Searching for the best lower bound from a fixed number of operators: 7 electrons in 5 orbitals of SeO⁺ at 1.95 Å

SeO⁺, with its nuclei 1.95 Å apart along z. We keep 7 electrons in 5 localized ROHF/def2-SVP orbitals of the doublet, and freeze the other 34. Filled in the mean field: 1 = s(Se), 2 = px(O), 3 = πy(Se–O). Half filled: 4 = px(Se). Empty: 5 = πy*(Se–O).

Let a_p and b_p remove an up and a down electron from orbital p, and E_pq = a_p†a_q + b_p†b_q. Then H = Σ h_pq E_pq + ½ Σ (pq|rs) (E_pq E_rs − δ_qr E_ps) is defined by these rounded integrals, with h_pq = h_qp and (pq|rs) = (qp|rs) = (rs|pq). Any others are set to zero. That can drop small repulsion integrals, apart from their mean field, which we add to h. With that and the rounding, this H is only a model of the active space. Energies are in millihartree.
h11 = −3239, h22 = −3176, h33 = −2900, h44 = −2754, h55 = −2990, h24 = 26, h35 = 205
(11|11) = 512, (11|22) = 242, (11|33) = 375, (11|44) = 453, (11|55) = 304, (22|22) = 784, (22|33) = 389, (22|44) = 266, (22|55) = 576, (33|33) = 391, (33|44) = 350, (33|55) = 404, (44|44) = 451, (44|55) = 300, (55|55) = 543
(12|12) = 2, (13|13) = 63, (14|14) = 100, (15|15) = 33, (23|23) = 12, (24|24) = 21, (25|25) = 28, (34|34) = 17, (35|35) = 153, (45|45) = 10
(11|24) = 31, (11|35) = 97, (22|24) = −89, (22|35) = −208, (33|24) = −6, (33|35) = −13, (44|24) = 29, (44|35) = 65, (55|24) = −49, (55|35) = −146
(12|14) = 13, (13|15) = 45, (23|25) = −17, (23|34) = 2, (23|45) = 5, (24|35) = 46, (25|34) = 4, (25|45) = −4, (34|45) = 11

E₀ is the lowest energy of this finite-basis H for 7 electrons with total spin 1/2. ⟨H⟩ is linear in the moments γ_pq = ⟨E_pq⟩ and Γ(pq|rs) = ⟨E_pq E_rs⟩ − δ_qr γ_ps, the spin-free one- and two-electron reduced density matrices (RDMs). As H is real, we can take the state to be real, with γ_pq = γ_qp and Γ(pq|rs) = Γ(rs|pq) = Γ(qp|sr). Minimizing ⟨H⟩ over all values of the moments that meet a chosen set of necessary conditions is a semidefinite program, and gives a lower bound (the variational 2-RDM method, or bootstrap).

Our operators are the excitations E_pq, the triplet excitations M_pq = √6 b_p†a_q, the singlet pairs S_pq = b_q a_p + b_p a_q, the triplet pairs T_pq = √6 a_q a_p, the hole pairs S† and T†, and c_p = √2 a_p and c†. The square roots only clear fractions. Averaging a state over all directions of its spin leaves γ and Γ unchanged, so we always do so, for trial states too. Then γ and Γ determine the averages of our operators' products. Normal ordering gives
⟨E_pq†E_rs⟩ = δ_pr γ_qs + Γ(qp|rs)
⟨M_pq†M_rs⟩ = 3δ_pr γ_qs − Γ(qp|rs) − 2Γ(qs|rp)
⟨S_pq†S_rs⟩ = Γ(pr|qs) + Γ(ps|qr)
⟨T_pq†T_rs⟩ = Γ(pr|qs) − Γ(ps|qr)
For holes, add 2δ_pq w_rs + 2δ_rs w_pq − δ_ps w_rq − δ_rq w_ps to each Γ(pq|rs), where w = δ − γ.

The N-representability conditions that we impose are:
- Sum rules, two for the number of electrons and one for the total spin: R = Σ γ_pp − 7, R_pq = Σ_r Γ(pq|rr) − 6γ_pq and V = Σ Γ(pq|qp) + 12 are zero.
- Box bounds: 0 ≤ γ_pp ≤ 2, 0 ≤ Γ(pp|qq) ≤ 4, and any other γ is within ±1 and Γ within ±2.
- ⟨A†A⟩ ≥ 0 for each single operator A above.
- The square O†O has ⟨O†O⟩ ≥ 0 for every real combination O of the operators in a chosen basis, so that their moment matrix ⟨A†B⟩ is positive semidefinite. It has a block for each type of operator, and the constant 1 counts as type E. Complete blocks give the P (S, T), Q (S†, T†) and G (E, M) conditions.

This H is small enough to diagonalize, so we do that first. To make a trial state, we take the main kets of the exact lowest state, and optimize and round their amplitudes. This trial state, which we don't normalize, gives an upper bound. In its kets, pq creates the singlet pair a_p†b_q† + a_q†b_p†, pp creates a_p†b_p†, and a lone p creates a_p†.
ψ = 10|11 22 33 4⟩ − 4|11 22 55 4⟩ − 4|11 33 44 2⟩ + 3|11 35 44 2⟩ − 2|11 22 35 4⟩
Its energy is U ≈ −13917.203. The orbitals hold 2.00, 1.78, 1.63, 1.22 and 0.37 electrons. By the gap we mean U minus the lower bound, and by a gain or loss a rise or fall of the lower bound. We also solve with complete blocks beforehand, and use that bound and E₀ to judge our progress and decide when to stop.

We start with these operators in the basis:
Complete blocks: S†, T†
The bound is then −14135.8.

We may add 13 operators, and want the smallest gap. We first choose them greedily. At each step we look for single operators or small groups that would rule out the current minimizer, and shortlist them, mainly by cheap estimates that use ψ. We try each candidate by solving again, and keep the one that raises the bound most per operator. Those that we show or work through are picked afterwards: the winner, and a sample that favours large gains and violations. Choices are made before rounding, and ties or very near ties are broken arbitrarily. Gains, losses and computed bounds follow from the rounded gaps, so a very small gain or loss shows as zero. Moments, matrix entries, weights and other diagnostics are each rounded from unrounded values, so they can disagree in the last digits, or show as zero when small. Numbers are computed in floating point unless they are called proved. Proved bounds are rounded outwards, and the windows between them come from the printed numbers. By the minimizer we mean the optimal moments, taken near their analytic centre if they aren't unique.

The dual solution is a certificate: it writes ⟨H⟩ as the bound plus nonnegative terms, such as weighted squares. A term's slack is its value in ψ, so the slacks add up to the gap and show where the bound, or ψ, falls short. In a tight certificate, an operator's square can therefore have a large weight only if the operator nearly annihilates ψ. A certificate's split into squares isn't unique, so squares that we quote in different places can come from different splits. In tables, O combines the new operators, and perhaps some already in the basis, so that its square has a negative average at the minimizer.

Step 1. The gap is 218.6. We try 24 candidates, and show 8.
Slack in each block or other part of the certificate, leaving out any that rounds to zero: single operators 1, S† 103, T† 115.
Terms with most slack, taking at most one from each block: the square of T34† − 0.5 T45† − 0.29 T23† − 0.11 T25† with weight 100 has 83; the square of S34† + 0.55 S45† + 0.36 S23† + … with weight 111 has 34.
add | O | ⟨O†O⟩ | in ψ | gain
E22, E24, E44, E53 | E44 + 0.9 E53 − 0.8 E22 + 0.7 E24 | −1.1 | 1.2 | 5.0
E22, E35, E44 | E35 + E44 − 0.7 E22 | −0.37 | 0.75 | 0.9
E25, E43, E54 | E54 − 0.7 E25 + 0.3 E43 | −0.27 | 1.0 | 0.2
E25, E54 | E54 − 0.6 E25 | −0.12 | 1.0 | 0.0
E44, E55 | E44 − 0.7 E55 | −0.041 | 1.3 | 0.0
M24, M44 | M24 − 0.1 M44 | −0.050 | 0.87 | 0.0
M25, M45, M52, M54 | M54 − 0.6 M45 + 0.5 M25 − 0.5 M52 | −1.0 | 3.4 | 0.6
S44, S55 | S44 + 0.3 S55 | −0.078 | 0.90 | 0.0
We keep E22, E24, E44 and E53. To see why E44 and E22 go together, note that E44|11 22 33 4⟩ = 0.5 E22|11 22 33 4⟩. So this ket of ψ is annihilated by E44 − 0.5 E22. Its square averages to 0.48 in ψ, against 1.6 for E44 alone. The new certificate has E22 in the square of E44 + 0.87 E24 − 0.81 E22 + 0.76 E53, with weight 10.

Step 2. The gap is 213.6. We try 22 candidates, and show 13.
(a) The minimizer has Γ(22|35) = 0.29 (−0.46 in ψ; coefficient −416 in ⟨H⟩, counting every term with this moment). For A = E35, B = E44, C = E22 and D = E53,
⟨A†A⟩ = γ55 + Γ(35|53) = 0.75
⟨A†B⟩ = Γ(35|44) = −0.43, ⟨B†B⟩ = γ44 + Γ(44|44) = 1.76
⟨A†C⟩ = Γ(22|35) = 0.29, ⟨B†C⟩ = Γ(22|44) = 1.79, ⟨C†C⟩ = γ22 + Γ(22|22) = 2.75
⟨A†D⟩ = Γ(35|35) = −0.62, ⟨B†D⟩ = Γ(35|44) = −0.43, ⟨C†D⟩ = Γ(22|35) = 0.29, ⟨D†D⟩ = γ33 + Γ(35|53) = 1.37
So O = A + B − 0.7C + 0.7D has ⟨O†O⟩ = −1.0, against 0.73 in ψ.
Adding E35 gains 55.4.
(b) The minimizer has γ35 = −0.01 (−0.30 in ψ; coefficient 410 in ⟨H⟩) and Γ(25|34) = 0.71 (0.19 in ψ; coefficient 8 in ⟨H⟩). For A = M33, B = M35 and C = M42,
⟨A†A⟩ = 3γ33 − 3Γ(33|33) = 0.53
⟨A†B⟩ = 3γ35 − 3Γ(33|35) = 0.75, ⟨B†B⟩ = 3γ55 − 2Γ(33|55) − Γ(35|53) = 1.36
⟨A†C⟩ = −2Γ(23|34) − Γ(24|33) = 0.48, ⟨B†C⟩ = −Γ(24|35) − 2Γ(25|34) = −1.00, ⟨C†C⟩ = 3γ22 − 2Γ(22|44) − Γ(24|42) = 1.83
So O = A − 0.8B − 0.6C has ⟨O†O⟩ = −0.68, against 1.2 in ψ.
Adding M33, M35 and M42 gains 0.8.
Gains from other candidates: the constant → 0.4; E11 → 0.4; E25 and E43 → 0.6; E25, E43 and E45 → 1.6; E25 and E45 → 1.3; E33 → 4.7; E35 and E55 → 106.8; E45 and E52 → 0.1; E55 → 5.4; M35, M42 and M55 → 0.8; S33, S35 and S55 → 0.0.
We keep E35, which moves an electron from πy*(Se–O) to πy(Se–O). The new certificate has E35 in the square of E44 + 0.87 E35 − 0.75 E22 + 0.73 E53 + …, with weight 63, and its cross terms with E35 supply −82 of the coefficient −416 of Γ(22|35) in ⟨H⟩.

Step 3. The gap is 158.2. We try 19 candidates, and show 9.
Slack by part: single operators 4, E 27, S† 80, T† 47.
The minimizer has Γ(33|55) = 0.367 (0.16 in ψ), γ33 = 1.26 (1.63 in ψ), Γ(35|35) = −0.626 (−0.51 in ψ; coefficient 153 in ⟨H⟩), γ55 = 0.744 and Γ(35|53) = 0.37. For O = M35 − 0.7 M53,
⟨O†O⟩ = [3γ55 − 2Γ(33|55) − Γ(35|53)] + 0.49[3γ33 − 2Γ(33|55) − Γ(35|53)] + 4.2Γ(35|35) = 1.128 + 1.311 − 2.629 = −0.190, against 0.64 in ψ.
Adding M35 and M53 gains 0.4.
Other candidates:
add | O | ⟨O†O⟩ | in ψ | gain
E33 | E33 − 0.7 E22 + 0.7 E35 + 0.5 E53 | −0.74 | 0.34 | 57.9
E42 | E35 + E44 − 0.8 E22 + 0.8 E53 + 0.7 E24 + 0.4 E42 | −0.092 | 0.78 | 2.1
E55 | E55 − 0.8 E35 − 0.8 E44 − 0.5 E53 | −0.91 | 0.33 | 51.4
M33, M35 | M33 − 0.9 M35 | −0.31 | 0.44 | 0.2
M33, M35, M42 | M33 − M35 − 0.4 M42 | −0.66 | 0.87 | 0.5
M33, M53 | M33 − 0.6 M53 | −0.19 | 0.62 | 0.2
M35, M55 | M35 + M55 | −0.18 | 0.49 | 0.1
S24, S33, S55 | S55 + 0.6 S33 − 0.2 S24 | −0.070 | 0.29 | 0.1
We keep E33, which counts the electrons in πy(Se–O). Note that E33|11 22 33 4⟩ = E22|11 22 33 4⟩. So this ket of ψ is annihilated by E33 − E22. Its square averages to 0.56 in ψ, against 3.1 for E33 alone. The new certificate has E33 in the square of E44 − 0.96 E22 + 0.92 E35 + 0.45 E33 + …, with weight 73.

Step 4. The gap is 100.3. We try 20 candidates, and show 8.
Slack by part: E 18, S† 49, T† 33.
Terms with most slack: the square of T34† − 0.26 T45† − 0.14 T23† + 0.06 T25† with weight 50 has 29; the square of S35† − 0.6 S55† − 0.24 S11† − 0.19 S22† + … with weight 53 has 20; the square of E44 − 0.96 E22 + 0.92 E35 + 0.67 E53 + … with weight 73 has 18.
(a) The minimizer has Γ(35|55) = 0.57 (0.10 in ψ; coefficient −292 in ⟨H⟩), Γ(33|55) = 0.68, Γ(35|53) = 0.00 and Γ(55|55) = 0.28. For O = S35 − S55,
⟨O†O⟩ = [Γ(33|55) + Γ(35|53)] + 2Γ(55|55) − 4Γ(35|55) = 0.68 + 0.56 − 2.28 = −1.04, against 0.33 in ψ.
Adding S35 and S55 gains 1.5.
(b) The minimizer has Γ(35|55) = 0.57 (0.10 in ψ; coefficient −292 in ⟨H⟩) and Γ(44|55) = 0.90 (0.48 in ψ). For A = E55, B = E35, C = E44 and D = E53,
⟨A†A⟩ = γ55 + Γ(55|55) = 0.90
⟨A†B⟩ = Γ(35|55) = 0.57, ⟨B†B⟩ = γ55 + Γ(35|53) = 0.62
⟨A†C⟩ = Γ(44|55) = 0.90, ⟨B†C⟩ = Γ(35|44) = −0.11, ⟨C†C⟩ = γ44 + Γ(44|44) = 1.35
⟨A†D⟩ = γ35 + Γ(35|55) = 0.66, ⟨B†D⟩ = Γ(35|35) = −0.51, ⟨C†D⟩ = Γ(35|44) = −0.11, ⟨D†D⟩ = γ33 + Γ(35|53) = 1.60
So O = A − 0.8B − 0.6C − 0.6D has ⟨O†O⟩ = −1.1, against 0.40 in ψ.
Adding E55 gains 54.8.
(c) The minimizer has γ55 = 0.63. For O = M35 + 0.9 M55,
⟨O†O⟩ = [3γ55 − 2Γ(33|55) − Γ(35|53)] + 0.81[3γ55 − 3Γ(55|55)] − 5.4Γ(35|55) = 0.53 + 0.85 − 3.08 = −1.70, against 0.46 in ψ.
Adding M35 and M55 gains 2.5.
Gains from other candidates: the constant → 54.8; E11 → 17.5; E42 → 5.2; M25 and M54 → 0.1; S24, S35 and S55 → 2.2.
We keep E55, which counts the electrons in πy*(Se–O). The new certificate has E55 in the square of E35 + 0.9 E44 − 0.86 E22 + 0.56 E53 − 0.33 E55 + …, with weight 90, and its cross terms with E55 supply −94 of the coefficient −292 of Γ(35|55) in ⟨H⟩.

With 7 operators added, the bound is −13962.7 and the gap is 45.5. We stop here, because the gap is already small enough. From now on we allow only 7 operators, instead of 13.

Later choices can make earlier ones redundant, so we next try swaps. We take out each of the added operators in turn, try up to 20 likely others in its place, and list the best of them. For up to seven rounds we make the best swap, unless it gains very little. After the first round, a table may show only the best swap and a random sample of the others.

Swap 1. The gap is 45.5.
Slack by part: E 20.8, S† 22.1, T† 2.6.
take out | gap without it | put in | gap then
E22 | 185.0 | 1 | 66.7
E24 | 138.0 | E42 | 114.3
E33 | 106.8 | 1 | 45.5
E35 | 206.1 | E42 | 206.1
E44 | 192.6 | 1 | 45.5
E53 | 189.8 | E42 | 183.7
E55 | 100.3 | 1 | 45.5
These swaps would gain very little, if anything, so we stop.

A greedy search favours the blocks that it has already opened. So for each block that lacks more than 5 operators at the start, we also try filling it first, and using the others only once it stops gaining. In both stages we undo any last steps that gain little per operator. These are the operators picked, with the gap after each:
Block E first: we end with the same operators as the greedy search.
Block M first: we find no operator or small group in it that is worth adding.
Block S first: we find no operator or small group in it that is worth adding.
Block T first: we find no operator or small group in it that is worth adding.
We also try a beam search, with a tighter shortlist. It extends each basis by only its most promising candidates, and keeps the best four such bases of each size, counting those with equal gaps as one. It picks these, with the gap after each: E22, E24, E44 and E53 → 213.6; E35 and E55 → 106.8; the constant → 45.5.

We can also work downwards, by completing blocks and then repeatedly dropping the new operators that the certificate needs least, until few enough are left:
blocks completed | new operators | gap with them all | left after pruning | gap
E | 26 | 41.0 | 1, E22, E24, E33, E35, E53, E55 | 45.5
all | 86 | 38.1 | 1, E22, E24, E33, E35, E53, E55 | 45.5
We also try completing block M, block S or block T, but even that doesn't beat the greedy choice, so we don't prune them.

The best choice that we kept is the constant, E22, E24, E35, E44, E53 and E55, with a gap of 45.5 against the greedy 45.5. It has 6 operators in common with the greedy choice.

Completing every block, which gives all of P, Q and G, would leave a gap of 38.1. Adding the T1 and T2 conditions as well, ⟨O†O + OO†⟩ ≥ 0 for every cubic O, would leave 32.0.

For a proof in whole numbers, we take the conditions that we chose, and leave out operators or split blocks wherever that loses little. We then search for whole numbers near their sum-of-squares certificate for 4⟨H⟩, by lattice reduction and simulated annealing, having found nothing good enough for 2⟨H⟩. Each Gram matrix Z below is given by its lower triangle. It is positive semidefinite, since in Gaussian elimination every pivot is positive, and so Σ Z_AB ⟨A†B⟩ ≥ 0.

1: 1722
E22: −1021 616
E35: 793 −470 372
E55: −608 362 −281 216
E53: 438 −262 206 −155 116
E24: 416 −254 192 −148 108 106
E44: 358 −225 168 −129 96 96 92
Pivots: 1722, 11, 6.8, 1.0, 0.92, 0.32, 0.06

S11†: 690
S35†: 90 172
S22†: 2 −34 103
S33†: 63 −15 12 72
S44†: 100 22 21 17 68
S55†: 33 −63 28 50 10 56
S24†: 26 18 −31 4 30 −8 36
Pivots: 690, 160, 96, 62, 47, 3.1, 0.22

S14†: 947
S12†: 108 293
Pivots: 947, 281

S13†: 735
S15†: 295 473
Pivots: 735, 355

S23†: 110
S25†: −73 94
S34†: 12 6 78
S45†: 46 −12 31 33
Pivots: 110, 46, 72, 0.54

T14†: 571
T12†: 56 309
Pivots: 571, 304

T13†: 507
T15†: 115 365
Pivots: 507, 339

T23†: 86
T34†: −4 34
T45†: 30 13 17
T25†: −5 14 4 6
Pivots: 86, 34, 0.41, 0.07

T24†: 82
T35†: 2 72
Pivots: 82, 72

Sum rules: −4480 R − 368 R11 + 734 R22 − 80 R24 + 626 R33 − 44 R35 + 662 R44 + 746 R55 + 12 V
Subtract the averages of all these from 4⟨H⟩. For example, these coefficients of 4⟨H⟩ split as follows:
γ35: 1640 = 2152 (E) − 194 (S†) − 582 (T†) + 264 (sum rules)
Γ(11|24): 248 = 216 (S†) + 112 (T†) − 80 (sum rules)
Γ(11|35): 776 = 590 (S†) + 230 (T†) − 44 (sum rules)
Γ(13|31): 252 = 735 (S†) − 507 (T†) + 24 (sum rules)
Γ(14|41): 400 = 947 (S†) − 571 (T†) + 24 (sum rules)
Γ(22|24): −712 = −508 (E) − 124 (S†) − 80 (sum rules)
Γ(22|35): −1664 = −1464 (E) − 146 (S†) − 10 (T†) − 44 (sum rules)
Γ(24|35): 368 = 216 (E) + 92 (S†) + 60 (T†)
Γ(35|35): 612 = 412 (E) + 200 (S†)
Γ(35|44): 520 = 528 (E) + 62 (S†) − 26 (T†) − 44 (sum rules)
The remainder is −55418 − 220γ11, which by the box bounds is at least −55858.
So E₀ ≥ −55858/4. The computed bound was −13962.7, so this shorter proof gives up 1.8.

With the trial state, we have proved −13964.5 ≤ E₀ ≤ −13917.2, a window of 47.3. Our earlier diagonalization gave E₀ ≈ −13922.5, so the lower bound is off by 42.0 and the upper by 5.3.